A lower bound worked in full for thiophosgene (CSCl₂), (4e, 4o)

The model geometry is planar C2v, with these bond lengths in Å: each C–Cl 1.73; C–S 1.60. Angle: Cl1–C–Cl2 111°. H is the Coulomb Hamiltonian of 4 electrons in the 4 natural orbitals of a ¹A₁ CASSCF/cc-pVDZ solution, with 26 inner orbitals (12 a₁, 2 a₂, 3 b₁, 9 b₂) kept full.

Orbitals (C2v labels; main atomic weights):
1 (a₁): σ(C–S); S 3p 50%, C 2p 28%
2 (b₁): π(C–S); S 3p 58%, C 2p 40%
3 (b₁): π*(C–S); C 2p 51%, S 3p 40%
4 (a₁): σ*(C–S); S 3p 44%, C 2s 22%, C 2p 18%

With E_pq = Σ_σ a†_pσ a_qσ, and leaving out the constant energy of the nuclei and inner orbitals, H = Σ h_pq E_pq + ½ Σ (pq|rs)(E_pq E_rs − δ_qr E_ps). The integrals below, rounded to whole millihartrees (mEh), define this finite model, whose lower bounds say nothing about the continuum. Those not related to them by permutation symmetry are zero.
h₁₁ = −2175, h₂₂ = −1729, h₃₃ = −1482, h₄₄ = −1343, h₁₄ = 121, h₂₃ = −59
(11|11) = 591, (22|22) = 421, (33|33) = 453, (44|44) = 566, (11|22) = 446, (11|33) = 451, (11|44) = 561, (22|33) = 419, (22|44) = 447, (33|44) = 462
(12|12) = 40, (13|13) = 30, (14|14) = 134, (23|23) = 128, (24|24) = 28, (34|34) = 39
(11|14) = −72, (11|23) = 41, (12|13) = 20, (12|24) = −3, (12|34) = −34, (13|24) = −16, (13|34) = −24, (14|22) = −25, (14|23) = −102, (14|33) = −62, (14|44) = −63, (22|23) = 8, (23|33) = 51, (23|44) = 32, (24|34) = 5

Enclose its lowest singlet energy E by a trial state and a certificate short enough to check.

Energy bounds are rounded outwards (lower ones down, upper ones up), and floors on eigenvalues and the certificate's constant are rounded down. Gaps come from the printed energies.

The determinant Φ with occupations |2200⟩ has E₀ = 2h₁₁ + 2h₂₂ + (11|11) + (22|22) + 4(11|22) − 2(12|12) = −5092. These orthogonal functions have its spin:
E₃₂²Φ/2, with coupling to Φ (23|23) = 128, lies −2h₂₂ + 2h₃₃ − (22|22) + (33|33) − 4(11|22) + 4(11|33) + 2(12|12) − 2(13|13) = 566 above it
E₃₂E₄₁Φ, with squared norm 4 and coupling to Φ −2(13|24) + 4(14|23) = −376
E₄₁²Φ/2, with coupling to Φ (14|14) = 134
E₃₁²E₄₂²Φ/4, with coupling to Φ 0
On Φ and these, H − E₀ has the lower triangle [0; 128, 566; −376, −340, 5370; 134, 0, −340, 1667; 0, 134, −376, 128, 2231]. The coefficients 1, −0.18, 0.05, −0.07, 0.02 give E ≤ −5092 − 55.1911/1.0477 ≤ −5144.67. Full CI, which is numerically exact, gives E ≤ −5147.816, so the correlation energy E₀ − E is 55.816 mEh.

On 4 electrons, H is a sum over pairs of K = (h + h′)/3 + v, where h and h′ act on the pair's two electrons and v is their repulsion. A singlet has on average 3 singlet and 3 triplet pairs. Each costs at least K's lowest eigenvalue for its spin (the D condition). The normalized pair 11 has 2×(−2175)/3 + 591 = −859.0, and 12 has (−2175 − 1729)/3 + 446 ± 40. Here are K's blocks, as rounded lower triangles, each with a floor on its eigenvalues that was proved by exact elimination.
Singlet 11, 14, 22, 23, 33, 44: [−859.0; −44.8, −477.7; 40.0, −4.2, −731.7; 28.3, −50.0, −16.5, −523.3; 30.0, −33.9, 128.0, 44.3, −535.0; 134.0, −32.1, 28.0, 7.1, 39.0, −329.3] ≥ −902.4
Singlet 12, 13, 24, 34: [−815.3; 41.3, −738.0; 12.3, −136.0, −549.0; −118.0, −45.7, 17.3, −440.7] ≥ −867.8
Triplet 12, 13, 24, 34: [−895.3; 1.3, −798.0; −18.3, 68.0, −605.0; 86.0, −2.3, 7.3, −518.7] ≥ −915.7
Triplet 14, 23: [−745.7; −18.0, −779.3] ≥ −787.2
So E ≥ −3×902.4 − 3×915.7 = −5454.3, a gap of 549% of the correlation energy.

Holes give the Q condition. The full shell has the Fock elements F₁₁ = −2175 + 591 + 2×446 − 40 + 2×451 − 30 + 2×561 − 134 = 1128, F₂₂ = −1729 + 421 + 2×446 − 40 + 2×419 − 128 + 2×447 − 28 = 1120, F₃₃ = −1482 + 453 + 2×451 − 30 + 2×419 − 128 + 2×462 − 39 = 1438, F₄₄ = −1343 + 566 + 2×561 − 134 + 2×447 − 28 + 2×462 − 39 = 1962, F₁₄ = −161 and F₂₃ = 121, and the energy tr(h + F) = −1081. Its 4 holes have −F for h and the same repulsion, and form 3 singlet and 3 triplet pairs.
Singlet 11, 14, 22, 23, 33, 44: [−161.0; −25.9, −335.0; 40.0, −4.2, −325.7; 28.3, −50.0, −45.7, −305.7; 30.0, −33.9, 128.0, 15.1, −505.7; 134.0, −13.2, 28.0, 7.1, 39.0, −742.0] ≥ −775.3
Singlet 12, 13, 24, 34: [−263.3; 20.7, −374.3; 25.7, −136.0, −552.3; −118.0, −32.3, −3.3, −632.3] ≥ −670.2
Triplet 12, 13, 24, 34: [−343.3; −19.3, −434.3; −31.7, 68.0, −608.3; 86.0, −15.7, −13.3, −710.3] ≥ −730.1
Triplet 14, 23: [−603.0; −18.0, −561.7] ≥ −609.8
So E ≥ −1081 − 3×775.3 − 3×730.1 = −5597.2, a gap of 805%.

Subtracting squares first does better. Let γ_pq = ⟨E_pq⟩ and Γ_pq,rs = Σ_στ ⟨a†_pσ a†_qτ a_sτ a_rσ⟩ = Γ_qp,sr = Γ_rs,pq in a real state, so that ⟨H⟩ = Σ h_pq γ_pq + ½ Σ (pr|qs) Γ_pq,rs. ‖B‖² is ⟨B†B⟩ summed over any spin components, P†_pq = a†_p↑a†_q↓ + a†_q↑a†_p↓ (one term if p = q), and T†_pq creates a normalized triplet pair.
s₁ = ‖T†₁₄‖² = 3 − 1.5γ₁₁ − 1.5γ₄₄ + 0.5Γ₁₄,₁₄ − 0.5Γ₁₄,₄₁
s₂ = ‖E₂₃ − 0.65E₁₄ + 0.27E₃₂ − 0.16E₄₁‖² = 0.0256γ₁₁ + 0.0729γ₂₂ + γ₃₃ + 0.4225γ₄₄ + 0.4481Γ₁₄,₄₁ + 1.0729Γ₂₃,₃₂ + 0.208Γ₁₁,₄₄ − 0.671Γ₁₂,₄₃ − 1.3864Γ₁₃,₄₂ + 0.54Γ₂₂,₃₃
s₃ = ‖P†₁₃ + 0.64P†₁₂ − 0.09P†₃₄ + 0.04P†₂₄‖² = 2.8386 − 1.4096γ₁₁ − 0.4112γ₂₂ − 1.0081γ₃₃ − 0.0097γ₄₄ + 0.1288γ₁₄ − 1.2728γ₂₃ + 0.4096Γ₁₂,₁₂ + 0.4096Γ₁₂,₂₁ + Γ₁₃,₁₃ + Γ₁₃,₃₁ + 0.0016Γ₂₄,₂₄ + 0.0016Γ₂₄,₄₂ + 0.0081Γ₃₄,₃₄ + 0.0081Γ₃₄,₄₃ + 1.28Γ₁₂,₁₃ + 0.0512Γ₁₂,₂₄ + 1.28Γ₁₂,₃₁ − 0.1152Γ₁₂,₃₄ + 0.0512Γ₁₂,₄₂ − 0.1152Γ₁₂,₄₃ + 0.08Γ₁₃,₂₄ − 0.18Γ₁₃,₃₄ + 0.08Γ₁₃,₄₂ − 0.18Γ₁₃,₄₃ − 0.0072Γ₂₄,₃₄ − 0.0072Γ₂₄,₄₃
s₄ = ‖P†₁₁ + 0.27P†₂₂ + 0.12P†₃₃ + 0.1P†₄₄‖² = 1.0973 − γ₁₁ − 0.0729γ₂₂ − 0.0144γ₃₃ − 0.01γ₄₄ + 0.5Γ₁₁,₁₁ + 0.03645Γ₂₂,₂₂ + 0.0072Γ₃₃,₃₃ + 0.005Γ₄₄,₄₄ + 0.27Γ₁₁,₂₂ + 0.12Γ₁₁,₃₃ + 0.1Γ₁₁,₄₄ + 0.0324Γ₂₂,₃₃ + 0.027Γ₂₂,₄₄ + 0.012Γ₃₃,₄₄
s₅ = ‖E₂₄ + 0.66E₁₂ − 0.51E₁₃ − 0.26E₄₃‖² = 0.4356γ₂₂ + 0.3277γ₃₃ + γ₄₄ − 0.6732γ₂₃ + 0.4356Γ₁₂,₂₁ + 0.2601Γ₁₃,₃₁ + Γ₂₄,₄₂ + 0.0676Γ₃₄,₄₃ − 0.6732Γ₁₂,₃₁ − 0.3432Γ₁₃,₂₄ + 0.2652Γ₁₃,₃₄ + 1.32Γ₁₄,₂₂ − 1.02Γ₁₄,₃₂ − 0.52Γ₂₃,₄₄
s₆ = ‖P†₁₁ − 0.41P†₁₄ + 0.16P†₂₃ + 0.1P†₄₄‖² = 1.3974 − 1.1681γ₁₁ − 0.0256γ₂₂ − 0.0256γ₃₃ − 0.1781γ₄₄ + 0.902γ₁₄ + 0.5Γ₁₁,₁₁ + 0.1681Γ₁₄,₁₄ + 0.1681Γ₁₄,₄₁ + 0.0256Γ₂₃,₂₃ + 0.0256Γ₂₃,₃₂ + 0.005Γ₄₄,₄₄ − 0.82Γ₁₁,₁₄ + 0.32Γ₁₁,₂₃ + 0.1Γ₁₁,₄₄ − 0.1312Γ₁₄,₂₃ − 0.1312Γ₁₄,₃₂ − 0.082Γ₁₄,₄₄ + 0.032Γ₂₃,₄₄
s₇ = ‖E₁₂ − 0.87E₂₄ − 0.61E₄₃ − 0.09E₁₃‖² = γ₂₂ + 0.3802γ₃₃ + 0.7569γ₄₄ − 0.18γ₂₃ + Γ₁₂,₂₁ + 0.0081Γ₁₃,₃₁ + 0.7569Γ₂₄,₄₂ + 0.3721Γ₃₄,₄₃ − 0.18Γ₁₂,₃₁ − 1.22Γ₁₃,₂₄ + 0.1098Γ₁₃,₃₄ − 1.74Γ₁₄,₂₂ + 0.1566Γ₁₄,₃₂ + 1.0614Γ₂₃,₄₄
s₈ = ‖E₁₄ − 0.11E₃₂ + 0.09E₄₁ − 0.07E₃₃‖² = 0.0081γ₁₁ + 0.0121γ₂₂ + 0.0049γ₃₃ + γ₄₄ + 0.0154γ₂₃ + 1.0081Γ₁₄,₄₁ + 0.0121Γ₂₃,₃₂ + 0.0049Γ₃₃,₃₃ + 0.18Γ₁₁,₄₄ − 0.22Γ₁₂,₄₃ − 0.0198Γ₁₃,₄₂ − 0.1526Γ₁₃,₄₃ + 0.0154Γ₂₃,₃₃
s₉ = ‖P†₂₂ − 0.3P†₁₁ + 0.18P†₃₃ + 0.03P†₄₄‖² = 1.1233 − 0.09γ₁₁ − γ₂₂ − 0.0324γ₃₃ − 0.0009γ₄₄ + 0.045Γ₁₁,₁₁ + 0.5Γ₂₂,₂₂ + 0.0162Γ₃₃,₃₃ + 0.00045Γ₄₄,₄₄ − 0.3Γ₁₁,₂₂ − 0.054Γ₁₁,₃₃ − 0.009Γ₁₁,₄₄ + 0.18Γ₂₂,₃₃ + 0.03Γ₂₂,₄₄ + 0.0054Γ₃₃,₄₄
s₁₀ = ‖P†₁₂ − 0.64P†₁₃ − 0.26P†₂₄ − 0.12P†₃₄‖² = 2.9832 − 1.4096γ₁₁ − 1.0676γ₂₂ − 0.424γ₃₃ − 0.082γ₄₄ + 0.3664γ₁₄ + 1.2176γ₂₃ + Γ₁₂,₁₂ + Γ₁₂,₂₁ + 0.4096Γ₁₃,₁₃ + 0.4096Γ₁₃,₃₁ + 0.0676Γ₂₄,₂₄ + 0.0676Γ₂₄,₄₂ + 0.0144Γ₃₄,₃₄ + 0.0144Γ₃₄,₄₃ − 1.28Γ₁₂,₁₃ − 0.52Γ₁₂,₂₄ − 1.28Γ₁₂,₃₁ − 0.24Γ₁₂,₃₄ − 0.52Γ₁₂,₄₂ − 0.24Γ₁₂,₄₃ + 0.3328Γ₁₃,₂₄ + 0.1536Γ₁₃,₃₄ + 0.3328Γ₁₃,₄₂ + 0.1536Γ₁₃,₄₃ + 0.0624Γ₂₄,₃₄ + 0.0624Γ₂₄,₄₃

In ⟨H⟩ − 95.8s₁ − 164.2s₂ − 74s₃ − 171.9s₄ − 53s₅ − 111s₆ − 36s₇ − 265.1s₈ − 33s₉ − 14s₁₀, these coefficients change:
constant: −3×95.8 − 2.8386×74 − 1.0973×171.9 − 1.3974×111 − 1.1233×33 − 2.9832×14 ≥ −920.03
γ₁₁: −2175 + 1.5×95.8 − 0.0256×164.2 + 1.4096×74 + 171.9 + 1.1681×111 − 0.0081×265.1 + 0.09×33 + 1.4096×14 ≈ −1609.08
γ₂₂: −1729 − 0.0729×164.2 + 0.4112×74 + 0.0729×171.9 − 0.4356×53 + 0.0256×111 − 36 − 0.0121×265.1 + 33 + 1.0676×14 ≈ −1709.52
γ₃₃: −1482 − 164.2 + 1.0081×74 + 0.0144×171.9 − 0.3277×53 + 0.0256×111 − 0.3802×36 − 0.0049×265.1 + 0.0324×33 + 0.424×14 ≈ −1591.63
γ₄₄: −1343 + 1.5×95.8 − 0.4225×164.2 + 0.0097×74 + 0.01×171.9 − 53 + 0.1781×111 − 0.7569×36 − 265.1 + 0.0009×33 + 0.082×14 ≈ −1590.64
γ₁₄: 242 − 0.1288×74 − 0.902×111 − 0.3664×14 ≈ 127.22
γ₂₃: −118 + 1.2728×74 + 0.6732×53 + 0.18×36 − 0.0154×265.1 − 1.2176×14 ≈ −2.78
Γ₁₁,₁₁: 295.5 − 0.5×171.9 − 0.5×111 − 0.045×33 ≈ 152.57
Γ₁₂,₁₂: 446 − 0.4096×74 − 14 ≈ 401.69
Γ₁₂,₂₁: 40 − 0.4096×74 − 0.4356×53 − 36 − 14 ≈ −63.4
Γ₁₃,₁₃: 451 − 74 − 0.4096×14 ≈ 371.27
Γ₁₃,₃₁: 30 − 74 − 0.2601×53 − 0.0081×36 − 0.4096×14 ≈ −63.81
Γ₁₄,₁₄: 561 − 0.5×95.8 − 0.1681×111 ≈ 494.44
Γ₁₄,₄₁: 134 + 0.5×95.8 − 0.4481×164.2 − 0.1681×111 − 1.0081×265.1 ≈ −177.58
Γ₂₂,₂₂: 210.5 − 0.03645×171.9 − 0.5×33 ≈ 187.73
Γ₂₃,₂₃: 419 − 0.0256×111 ≈ 416.16
Γ₂₃,₃₂: 128 − 1.0729×164.2 − 0.0256×111 − 0.0121×265.1 ≈ −54.22
Γ₂₄,₂₄: 447 − 0.0016×74 − 0.0676×14 ≈ 445.94
Γ₂₄,₄₂: 28 − 0.0016×74 − 53 − 0.7569×36 − 0.0676×14 ≈ −53.31
Γ₃₃,₃₃: 226.5 − 0.0072×171.9 − 0.0049×265.1 − 0.0162×33 ≈ 223.43
Γ₃₄,₃₄: 462 − 0.0081×74 − 0.0144×14 ≈ 461.2
Γ₃₄,₄₃: 39 − 0.0081×74 − 0.0676×53 − 0.3721×36 − 0.0144×14 ≈ 21.22
Γ₄₄,₄₄: 283 − 0.005×171.9 − 0.005×111 − 0.00045×33 ≈ 281.57
Γ₁₁,₁₄: −144 + 0.82×111 = −52.98
Γ₁₁,₂₂: 40 − 0.27×171.9 + 0.3×33 ≈ 3.49
Γ₁₁,₂₃: 40 − 0.32×111 = 4.48
Γ₁₁,₃₃: 30 − 0.12×171.9 + 0.054×33 ≈ 11.15
Γ₁₁,₄₄: 134 − 0.208×164.2 − 0.1×171.9 − 0.1×111 − 0.18×265.1 + 0.009×33 ≈ 24.14
Γ₁₂,₁₃: 82 − 1.28×74 + 1.28×14 = 5.2
Γ₁₂,₂₄: −6 − 0.0512×74 + 0.52×14 ≈ −2.51
Γ₁₂,₃₁: 40 − 1.28×74 + 0.6732×53 + 0.18×36 + 1.28×14 ≈ 5.36
Γ₁₂,₃₄: −32 + 0.1152×74 + 0.24×14 ≈ −20.12
Γ₁₂,₄₂: −50 − 0.0512×74 + 0.52×14 ≈ −46.51
Γ₁₂,₄₃: −204 + 0.671×164.2 + 0.1152×74 + 0.22×265.1 + 0.24×14 ≈ −23.62
Γ₁₃,₂₄: −68 − 0.08×74 + 0.3432×53 + 1.22×36 − 0.3328×14 ≈ −16.47
Γ₁₃,₃₄: −48 + 0.18×74 − 0.2652×53 − 0.1098×36 − 0.1536×14 ≈ −54.84
Γ₁₃,₄₂: −204 + 1.3864×164.2 − 0.08×74 + 0.0198×265.1 − 0.3328×14 ≈ 18.32
Γ₁₃,₄₃: −124 + 0.18×74 + 0.1526×265.1 − 0.1536×14 ≈ −72.38
Γ₁₄,₂₂: −6 − 1.32×53 + 1.74×36 = −13.32
Γ₁₄,₂₃: −68 + 0.1312×111 ≈ −53.44
Γ₁₄,₃₂: −32 + 1.02×53 + 0.1312×111 − 0.1566×36 ≈ 30.99
Γ₁₄,₄₄: −126 + 0.082×111 ≈ −116.9
Γ₂₂,₃₃: 128 − 0.54×164.2 − 0.0324×171.9 − 0.18×33 ≈ 27.82
Γ₂₂,₄₄: 28 − 0.027×171.9 − 0.03×33 ≈ 22.37
Γ₂₃,₃₃: 102 − 0.0154×265.1 ≈ 97.92
Γ₂₃,₄₄: 10 + 0.52×53 − 0.032×111 − 1.0614×36 ≈ −4.2
Γ₂₄,₃₄: 64 + 0.0072×74 − 0.0624×14 ≈ 63.66
Γ₂₄,₄₃: 10 + 0.0072×74 − 0.0624×14 ≈ 9.66
Γ₃₃,₄₄: 39 − 0.012×171.9 − 0.0054×33 ≈ 36.76
Sharing each, unrounded, among its equal moments gives new integrals, and a new K.
Singlet 11, 14, 22, 23, 33, 44: [−767.59; −7.48, −749.72; 3.49, −9.42, −764.21; 3.17, −11.23, 10.66, −738.44; 11.15, −33.94, 27.82, 68.58, −614.23; 24.14, −52.67, 22.37, −2.97, 36.76, −497.28] ≥ −770.49
Singlet 12, 13, 24, 34: [−767.91; 4.82, −759.45; −3.31, 0.92, −707.43; −21.87, −42.40, 36.20, −578.34] ≥ −770.48
Triplet 12, 13, 24, 34: [−641.11; −0.54, −631.83; 0.80, −17.39, −600.80; 1.75, −12.43, 26.54, −620.78] ≥ −641.58
Triplet 14, 23: [−394.55; −42.21, −630.01] ≥ −637.35
So E ≥ −920.03 − 3×770.49 − 3×641.58 = −5156.24, a gap of 15%, and with the short trial state −5156.24 ≤ E ≤ −5144.67.

What each square buys, with the weights optimized afresh each time:
square | E ≥ with those up to it | E ≥ with all but it
s₁ | −5363 | −5233.4
s₂ | −5312.1 | −5279.0
s₃ | −5278.2 | −5233.9
s₄ | −5254.8 | −5224.1
s₅ | −5226.7 | −5180.5
s₆ | −5216.4 | −5203.7
s₇ | −5195.6 | −5198.3
s₈ | −5166.3 | −5185.3
s₉ | −5160.1 | −5166.3
s₁₀ | −5156.1 | −5160.1

A semidefinite program over all squares of aa, a†a† and a†a (DQG) certifies −5149.280 (a gap of 2.6%, in 0.04 s). Adding T1 and T2′, the sums of two squares of cubic operators whose three-electron terms cancel, gives −5147.846 (a gap of 0.054%, in 0.1 s).